The terms of spin 0 of f⁶ with contact repulsion: a test of Hund's first rule by pair counting

Six spin-½ fermions occupy the 14 states of one l = 3 shell, without spin–orbit coupling. With n_λ the number of pairs of orbital angular momentum λ,
H = 100 n₀ + 27 n₂ + 18 n₄ + 23 n₆,
scaled and rounded from a contact repulsion. Bound E, the lowest of the 46 terms of spin 0, and compare it with the term that Hund's rules pick.

Bounds are rounded outwards (lower ones down, upper ones up). Gaps and percentages come from the printed numbers.

Hund's term ⁷F occurs once and contains the determinant with m = 3, 2, 1, 0, −1, −2 up. That has n₁ = 15/7, n₃ = 5 and n₅ = 55/7, so E(⁷F) = 0. Likewise m = 3, 2, 1 up and m = 3, 2, 1 down is a ¹Q state with n₂ = 2/7, n₃ = 2, n₄ = 111/77, n₅ = 7 and n₆ = 47/11, so E ≤ 132.0.

Minimizing ⟨H⟩ over mean n_λ ≥ 0, under conditions that every state obeys, bounds E from below. Of the 15 pairs, spin 0 makes Y = n₁ + n₃ + n₅ = S(S + 1)/2 + 3·6·4/8 = 9 triplets. So E ≥ 108.0, at n₁ = 9 and n₄ = 6. The squares of the charge and spin multipoles of rank k ≤ 6 can't be negative: G_k = 6 + 2 Σ R_k n_λ ≥ 0 and G′_k = 18 + 2 (Σ_(λ odd) − 3 Σ_(λ even)) R_k n_λ ≥ 0, with the 6j symbol R_k = 7(−1)^λ{3 3 λ; 3 3 k}. With v particles unpaired (the seniority), the quasi-spin Casimir gives n₀ = (6 − v)(10 − v)/28. The levels divide into 1 with v = 0, 3 with v = 2, 16 with v = 4 and 26 with v = 6, so n₀ ≤ 15/7.

Each step imposes the violated condition that raises the bound most. Bounds come from the unrounded minima.
1. G₁ = 6 − (12 n₀ + 11 n₁ + 9 n₂ + 6 n₃ + 2 n₄ − 3 n₅ − 9 n₆)/6 is −12.5 there. Imposing G₁ ≥ 0 gains nothing, but moves the minimum to n₃ = 17/3, n₄ = 6 and n₅ = 10/3.
2. G′₄ = 18 − (198 n₀ − 11 n₁ − 99 n₂ + 11 n₃ + 97 n₄ + 17 n₅ + 9 n₆)/33 is −3.24 there. Imposing G′₄ ≥ 0 gives E ≥ 109.7, at n₁ ≈ 3.92, n₄ ≈ 5.65, n₅ ≈ 5.08 and n₆ ≈ 0.355. In its place, G₂ (which was −4.7) would give no gain.
3. G₃ = 6 − (6 n₀ + 3 n₁ − n₂ − 3 n₃ − n₄ + 3 n₅ − n₆)/3 is −1.0 there. Imposing G₃ ≥ 0 gives E ≥ 110.0, at n₁ = 51/14, n₃ = 1/2, n₄ = 123/22, n₅ = 34/7 and n₆ = 9/22.
Now all 13 hold. The linear program's multipliers give a certificate, in which no term after the first is negative in this sector. Using Σ n_λ = 15,
H = 2421/22 + (1939/22) n₀ + (8/11) n₂ + (6/11) G₁ + (3/2) G′₄ + (3/11) G₃ − (239/11) (Y − 9) ≥ 2421/22.

The best S = 0 vector in 119 determinants, with n_λ ≈ 6×10⁻⁶, 2.02, 0.55, 2.97, 3.83, 4.01, 1.62, gives E ≤ 121.1. Its excess of 11.1 over 110.0 comes from the certificate's terms (multiplier times value in the unrounded state), led by (3/2)·5.55 for G′₄ (75%), (3/11)·4.94 for G₃ (12%), (6/11)·1.67 for G₁ (8%) and (8/11)·0.549 for n₂ (4%). The other 1% is rounding. The linear program (3 ms) leaves a gap of 9.2% of 121.1, that vector's distance to ⁷F. For O cubic in the fermion operators, O†O + OO† ≥ 0 has no three-body part. These T1 and T2 conditions (0.1 s) raise the bound to 116.7 (gap 3.6%).
So 116.7 ≤ E − E(⁷F) ≤ 121.1, with the lower bound from the run with T1 and T2, whose own certificate isn't printed. The terms of spin 0 obey Hund's first rule, as the sum rules already show.

Lower and upper bounds on the lowest term of each spin, measured from ⁷F:
S | how many | linear program | + T1, T2 | at most
3 | 1 | 0.0 | 0.0 | 0.0
2 | 16 | 54.0 | 56.7 | 59.6
1 | 56 | 90.0 | 96.7 | 100.6
0 | 46 | 110.0 | 116.7 | 121.1
The ground state has S = 3, and a change of spin costs at least 56.7.